Casimir bounds for Cr₄Mn as an edge-capped square

Sites 1, 2, 3, 4 are Cr³⁺ (s = 3/2); site 5 is Mn²⁺ (s = 5/2). H = Σ J Sᵢ·Sⱼ over 6 bonds (model values, cm⁻¹):
J = 20 on 1–2, 1–4, 2–3, 3–4
J = 8 on 1–5, 2–5
Bound E₀, the lowest of its 1536 energies, by splitting H into solvable pieces.

Bounds are rounded outwards (lower ones down, upper ones up). Gaps, the slack and its shares come from the printed numbers.

If H is a sum of pieces, E₀ is at least the sum of their lowest eigenvalues. S(A) sums the spins on the sites A, so S(A)² = Σ s(s+1) + 2Σ Sᵢ·Sⱼ. Two such spins of sizes a and b, coupled to c (written a ⊗ b → c), have S(A)·S(B) = [c(c+1) − a(a+1) − b(b+1)]/2. Images are under (1 2)(3 4).

Minimizing each bond, E₀ ≥ −4×20×(3/2)×(3/2 + 1) − 2×8×(3/2)×(5/2 + 1) = −384. That would need S₁·S(2,4,5) = −2×3.75 − 5.25 = −12.75, below its minimum −9.75.

A star is a site with some of its neighbours. A linear program shares the couplings among stars:
  8 S₁·S(2,4,5) ≥ −8×(3/2)×(11/2 + 1) = −78; likewise S₂·S(1,3,5)
  2 S₁·S(2,4) ≥ −2×(3/2)×(3 + 1) = −12; likewise S₂·S(1,3)
  10 S₃·S(2,4) ≥ −10×(3/2)×(3 + 1) = −60; likewise S₄·S(1,3)
Pairs in several pieces get their full J: 2×8 + 2×2 = 20 on 1–2; 10 + 8 + 2 = 20 on 1–4; 2×10 = 20 on 3–4 (and pairs equivalent by symmetry). So E₀ ≥ −2×78 − 2×12 − 2×60 = −300. No weights do better: ⟨Sᵢ·Sⱼ⟩ = −3.75 on 1–2, 1–5, 2–5, 3–4; −2.25 on 1–4, 2–3 obeys all such inequalities at this energy. But it makes S(1,2,5)² = 16.25 + 2×(−3×3.75) = −6.25, below its minimum 0.75.

Adding triangles:
  6 S₁·S(2,4) ≥ −6×(3/2)×(3 + 1) = −36; likewise S₂·S(1,3)
  4 S(1,2,5)² ≥ 4×(1/2)×(3/2) = 3
  10 S₃·S(2,4) ≥ −10×(3/2)×(3 + 1) = −60; likewise S₄·S(1,3)
  4 S₁·S₄ ≥ −4×(3/2)×(3/2 + 1) = −15; likewise S₂·S₃
Pairs in several pieces get their full J: 8 + 2×6 = 20 on 1–2; 10 + 6 + 4 = 20 on 1–4; 2×10 = 20 on 3–4 (and pairs equivalent by symmetry). Subtract the squares' s(s+1) terms, 8×3.75 + 4×8.75 = 65. So E₀ ≥ −2×36 + 3 − 2×60 − 2×15 − 65 = −284. Bicliques such as S(1,3)·S(2,4) gain nothing.

S(A)², S(B)² and S(A)·S(B) commute, so mixed pieces are solvable too, bonded or not:
  3.8 S₅·S(1,2,3,4) + 6.8 S(1,2,3,4)² is least at 5/2 ⊗ 0 → 5/2: 3.8×0 + 6.8×0 = 0
  3 S₁·S(2,4,5) + 0.5 S(2,4,5)² is least at 3/2 ⊗ 9/2 → 3: 3×(−8.25) + 0.5×24.75 = −12.375 [2 images]
  0.2 S₁·S(2,4) − 7.3 S(2,4)² is least at 3/2 ⊗ 3 → 3/2: 0.2×(−6) − 7.3×12 = −88.8 [2 images]
  0.2 S₅·S(1,4) + 1.6 S(1,4)² is least at 5/2 ⊗ 0 → 5/2: 0.2×0 + 1.6×0 = 0 [2 images]
  −5 S₅·S(3,4) + 3.2 S(3,4)² is least at 5/2 ⊗ 1 → 7/2: −5×2.5 + 3.2×2 = −6.1
Pairs in several pieces get their full J: 13.6 + 2×3 + 2×0.2 = 20 on 1–2; 13.6 + 1 − 14.6 = 0 on 1–3; 13.6 + 3.2 + 3 + 0.2 = 20 on 1–4; 3.8 + 3 + 1 + 0.2 = 8 on 1–5; 13.6 + 6.4 = 20 on 3–4; 3.8 + 1 + 0.2 − 5 = 0 on 3–5 (and pairs equivalent by symmetry). Subtract the squares' s(s+1) terms, 1×8.75 + 12.8×3.75 = 56.75. So E₀ ≥ −2×12.375 − 2×88.8 − 6.1 − 56.75 = −265.2.

Any state's mean energy bounds E₀ from above. A collinear state with 2, 4 down frustrates 1–5 and gives −4×45 − 30 + 30 = −180. In a coupled state Sᵢ acts as gᵢS(A) (projection theorem), with g = 1 at first. Joining A to B adds the energy K times the product S(A)·S(B), where K = Σ J gᵢgⱼ over the bonds between them:
  Align S(1,3) to 3: g = 1/2.
  Align S(2,4) to 3: g = 1/2.
  S(1,3) with S(2,4), 3 ⊗ 3 → 0: product (0 − 12 − 12)/2 = −12, K = 4×20×(1/2)×(1/2) = 20, energy −240.
So E₀ ≤ −240, with S = 5/2 carried by S₅.

method | certified E₀ | relative gap to −243.87
6 bonds | ≥ −384.00 | 57%
+ 11 stars | ≥ −300.00 | 23%
+ 1 triangle | ≥ −284.00 | 16%
+ 1 biclique | ≥ −284.00 | 16%
8 pieces as above | ≥ −265.20 | 8.7%
best mixed pieces found (<0.1 s) | ≥ −265.11 | 8.7%
SDP, ⟨O†O⟩ ≥ 0 for O linear in the spins (6 moments, <0.1 s) | ≥ −310.46 | 27%
SDP, O quadratic (37 moments, <0.1 s) | ≥ −247.24 | 1.4%
collinear | ≤ −180.00 | 26%
coupled | ≤ −240.00 | 1.6%
diagonalization (blocks ≤ 43, <0.1 s) | −243.88 to −243.87 | 0

Uncertified ⟨Sᵢ·Sⱼ⟩, averaged over images, in the ground state (coupled state in brackets): −2.87 (−3.00) on 1–2, −3.02 (−3.00) on 1–4, −0.52 (0.00) on 1–5, −2.87 (−3.00) on 3–4. The last split's slack, −243.87 + 265.2 = 21.33, divides among its pieces by how far their means in that state (from unrounded correlations) exceed their minima:
piece | mean | minimum | share with images
3 S₁·S(2,4,5) + 0.5 S(2,4,5)² | −8.96 | −12.375 | 32%
−5 S₅·S(3,4) + 3.2 S(3,4)² | 0.7 | −6.1 | 32%
0.2 S₅·S(1,4) + 1.6 S(1,4)² | 2.35 | 0 | 22%
0.2 S₁·S(2,4) − 7.3 S(2,4)² | −87.6 | −88.8 | 11%
3.8 S₅·S(1,2,3,4) + 6.8 S(1,2,3,4)² | 0.59 | 0 | 3%

Diagonalization finds S = 5/2 for the ground state. It puts other total spins, led by 3/2, above −240.84, so at least 3.03 cm⁻¹ higher.